The ground-state spin of Fe₁₀ as a 10-site fragment of the face-centred cubic lattice

All 10 sites are Fe³⁺ (s = 5/2). H = Σ J Sᵢ·Sⱼ over 21 bonds (model values, cm⁻¹):
J = 60 on 1–2, 1–3, 1–4, 1–5, 2–3, 2–5, 3–5, 3–7, 4–5, 4–6, 4–7, 4–8, 5–7, 6–7, 6–8, 6–9, 6–10, 7–10, 8–9, 8–10, 9–10
Without diagonalizing, which total spin from 0 to 25 has the least energy E(S)? M is the total Sᶻ.

Bounds, including those in the coupled state's steps, are rounded outwards (lower ones down, upper ones up). Differences and the percentage come from the printed bounds.

Lieb–Mattis fails on the loop 1–2–3–1, with its 3 antiferromagnetic bonds. A best collinear state turns 2, 3, 4, 6, 10 down and frustrates 1–5, 2–3, 4–6, 5–7, 6–10, 8–9, for an energy −7875 + 2×2250 = −3375 and |M| = 0.

S(A) sums the spins on the sites A, and a ⊗ b → c gives the sizes of two spins and of their sum. In a coupled state Sᵢ acts as gᵢS(A) (projection theorem), with g = 1 at first. Joining A to B adds the energy K times the product S(A)·S(B), where K = Σ J gᵢgⱼ over the bonds between them:
  Align S(1,5) to 5: g = 1/2, inner bonds 60×6.25 = 375.
  Align S(3,4) to 5: g = 1/2.
  Align S(6,10) to 5: g = 1/2, inner bonds 60×6.25 = 375.
  Align S(7,8) to 5: g = 1/2.
  S(6,10) with S₉, 5 ⊗ 5/2 → 5/2: product (8.75 − 30 − 8.75)/2 = −15, K = 2×60×(1/2) = 60, energy −900; g scales by (30 − 15)/8.75 = 12/7 and −5/7.
  S(6,9,10) with S(7,8), 5/2 ⊗ 5 → 5/2: product (8.75 − 8.75 − 30)/2 = −15, K = 4×60×(1/2)×(6/7) + 60×(−5/7)×(1/2) = 570/7, energy −8550/7; g scales by (8.75 − 15)/8.75 = −5/7 and 12/7.
  S(3,4) with S(6…10), 5 ⊗ 5/2 → 5/2: product (8.75 − 30 − 8.75)/2 = −15, K = 3×60×(1/2)×(6/7) + 60×(−30/49)×(1/2) = 2880/49, energy −43200/49; g scales by (30 − 15)/8.75 = 12/7 and −5/7.
  S₂ with S(3,4,6…10), 5/2 ⊗ 5/2 → 5: product (30 − 8.75 − 8.75)/2 = 6.25, K = 60×(6/7) = 360/7, energy 2250/7; g scales by 1/2 and 1/2.
  S(1,5) with S(2,3,4,6…10), 5 ⊗ 5 → 0: product (0 − 30 − 30)/2 = −30, K = 2×60×(1/2)×(1/2) + 4×60×(3/7)×(1/2) + 60×(−15/49)×(1/2) = 3540/49, energy < −2167.3.
So min E ≤ 2×375 − 900 − 8550/7 − 43200/49 + 2250/7 − 2167.3 < −4098.9, with S = 0. A matrix-product state certifies E(0) ≤ −4436.5. Any sector with a lower bound above that is out.

Split H − 300M into solvable pieces, whose minima add up to a lower bound. M′ is a piece's own M:
  30 S₁·S₄ − 60M′ is least at 5/2 ⊗ 5/2 → 1: 30×(−7.75) − 60×1 = −292.5; likewise S₃·S₇, S₄·S₈ and S₇·S₁₀
  30 S₂·S₅ − 75M′ is least at 5/2 ⊗ 5/2 → 2: 30×(−5.75) − 75×2 = −322.5; likewise S₆·S₉
  15 S(1,2,3)² − 105M′ is least at spin 5/2: 15×8.75 − 105×(5/2) = −131.25; likewise S(8,9,10)²
  15 S(1,4,5)² − 45M′ is least at spin 1/2: 15×0.75 − 45×(1/2) = −11.25; likewise S(3,5,7)², S(4,6,8)² and S(6,7,10)²
  15 S(4,5,7)² − 45M′ is least at spin 1/2: 15×0.75 − 45×(1/2) = −11.25; likewise S(4,6,7)²
  15 S(1,2,3,5)² − 90M′ is least at spin 2: 15×6 − 90×2 = −90; likewise S(6,8,9,10)²
Bonds in several pieces get their full J: 2×30 = 60 on 1–2, 1–3, 1–4, 1–5, 2–5, 4–5, 4–7 (and bonds equivalent by symmetry). The pieces' fields total 105 + 90 + 60 + 45 = 300 on 1, 3, 8, 10; 105 + 90 + 75 = 270 on 2, 9; 2×60 + 4×45 = 300 on 4, 7; 90 + 75 + 3×45 = 300 on 5, 6. The field missing on single spins costs at most 2×30×(5/2) = 150. Subtract the squares' s(s+1) terms, 4200. The sum is −4×292.5 − 2×322.5 − 2×131.25 − 4×11.25 − 2×11.25 − 2×90 − 150 − 4200 = −6675, so at M = S, E(S) ≥ −6675 + 300S. That reaches −4436.5 at S ≈ 7.46, and excludes S ≥ 8.

A moment bound minimizes ⟨H⟩ requiring only ⟨O†O⟩ ≥ 0 for spin polynomials O of a given degree (at degree 3, scalars and vectors on connected sites), and that S² acts as S(S+1) in the moments used. Optimality adds two facts about a sector's lowest state: ⟨[H, Sᵢ·Sⱼ×Sₖ]⟩ = 0, and ⟨[O, [H, O]]⟩ ≥ 0 for O = Σ c Sᵢ·Sⱼ. Certified bounds on E(S) (costs are for S = 0), with a dash where one wasn't run:
S | multiplets | degree 1 (16 moments, <0.1 s) ≥ | degree 2 (308, 0.2 s) ≥ | + optimality (308, 0.4 s) ≥ | + degree 3 (2233, 7 s) ≥ | trial ≤
0 | 70,146 | −5307.8 | −4501.1 | −4487.1 | −4442.0 | −4436.5
1 | 204,050 | −5323.8 | −4492.3 | −4478.5 | −4436.9 | −4430.8
2 | 319,725 | −5281.7 | −4440.7 | −4426.4 | – | –
3 | 407,925 | −5197.1 | −4347.5 | – | – | –
4 | 463,155 | −5071.0 | −4212.6 | – | – | –
5 | 484,155 | −4903.9 | −4036.8 | – | – | –
6 | 473,670 | −4695.9 | −3822.6 | – | – | –
7 | 437,590 | −4450.6 | −3571.6 | – | – | –
The spins not listed are already excluded.

Degree 1 removes none; degree 2 removes S = 3 to 7; optimality removes S = 2; degree 3 removes none. E(0) is enclosed to 5.5 cm⁻¹ (0.12% of 4436.5). The bounds don't decide between S = 0 and 1. The trial energy for S = 1 is 5.7 cm⁻¹ above that for 0, and E(1) is enclosed to 6.1.

Uncertified, symmetrized ⟨Sᵢ·Sⱼ⟩ at S = 0 in the last relaxation (trial state in brackets), for one bond of each symmetry class: −2.07 (−2.07) on 1–2, −6.41 (−6.40) on 1–3, −6.64 (−6.63) on 1–4, 1.63 (1.63) on 1–5, −7.70 (−7.67) on 2–5, −3.66 (−3.66) on 4–5, −2.88 (−2.87) on 4–7.